6 repelling beads joined by 8 springs

Classical beads a to f move in three dimensions. Each of the springs ab, ae, bc, bd, be, cd, de, df has the energy r²/2, and each of the 15 pairs of beads adds 1/r, r being their distance. Springs can cross. Enclose the lowest energy E₀.

Bounds are rounded outwards (lower ones down, upper ones up), the best c down, and energies in other dimensions up. Gaps come from the printed bounds.

For any w > 0, 1/r ≥ m(w) − wr²/2 with m = (3/2)w^(1/3), and equality at w = 1/r³. Giving each pair a weight w leaves Σ m(w) plus a quadratic form in the positions, with the matrix Ω = L − L(w), where L is the springs' graph Laplacian and L(w) that of the weights. So Ω ⪰ 0 proves E₀ ≥ Σ m(w).

Equal weights. The degrees are 2, 4, 2, 4, 3, 1, and det(λ − L) = λ(λ² − 7λ + 9)(λ³ − 9λ² + 23λ − 14). Its lowest nonzero root, 0.8851, must cover the eigenvalue 6w of L(w), so w = 0.1475 (rounded down) and E₀ ≥ 11.88.

Paths. There are 8, 6, 1 pairs at graph distances D = 1, 2, 3. Try w = c/D³. By Cauchy–Schwarz a pair's r² is at most D times the sum of r² along a shortest path, so it loads each spring there by c/D², shared equally among such paths. The loads, divided by c, are
df: 1 + 3/4 + 1/9 = 1.8611
de: 1 + 2/4 + (1/2)/9 = 1.5556
ab bd: 1 + (3/2)/4 + (1/2)/9 = 1.4306
bc cd: 1 + (3/2)/4 = 1.375
ae: 1 + (1/2)/4 + (1/2)/9 = 1.1806
be: 1 + (1/2)/4 = 1.125
Loads up to 1 keep Ω ⪰ 0, so c ≈ 0.5373. The unrounded c gives m ≈ 1.2195, 0.6097, 0.4065 and E₀ ≥ 13.82. Testing Ω directly allows c = 0.6359, for 14.61.

Free weights. E is convex in the Gram matrix of the beads, so its minimum in 5 dimensions is easy to find, and its unrounded distances give the best w, here rounded down.
pairs | D | r | w | m
ab | 1 | 1.148 | 0.66 | 1.3060
ae | 1 | 1.060 | 0.84 | 1.4153
bc | 1 | 1.099 | 0.753 | 1.3647
bd | 1 | 1.118 | 0.715 | 1.3413
be | 1 | 0.978 | 1.06 | 1.5294
cd | 1 | 1.136 | 0.682 | 1.3203
de | 1 | 1.217 | 0.554 | 1.2320
df | 1 | 1.269 | 0.489 | 1.1818
ac | 2 | 2.236 | 0.0894 | 0.6707
ad | 2 | 2.052 | 0.115 | 0.7294
bf | 2 | 2.387 | 0.0735 | 0.6283
ce | 2 | 1.900 | 0.145 | 0.7880
cf | 2 | 2.098 | 0.108 | 0.7143
ef | 2 | 2.261 | 0.0864 | 0.6631
af | 3 | 3.245 | 0.0292 | 0.4619
Ω has the diagonal 0.266, 0.739, 0.223, 1.445, 0.315, 0.214, and exact elimination finds only the positive pivots 0.266, 0.305, 0.135, 0.04, 0.002. So E₀ ≥ 15.346. Weights of 14 digits (<0.01 s) give 15.356805, and with the best of 150 descents in 3D,
15.356805 ≤ E₀ ≤ 15.356806.

Relative to the upper bound, the gap is 23% with equal weights, 10% with paths, 4.9% with the best c and under 0.0001% with free weights. The relaxed optimum spans 2 dimensions (numerically), with Σx² = 6.18, 1.95 along its principal axes. In a ground state the form ½ Σ Ω_ij x_i·x_j of the 14-digit weights can't exceed their gap, 1×10⁻⁶. Past its lowest 3, the eigenvalues of that Ω exceed 0.29, so the squared distances from a plane sum to at most 7×10⁻⁶. In 1D the best found is 17.061.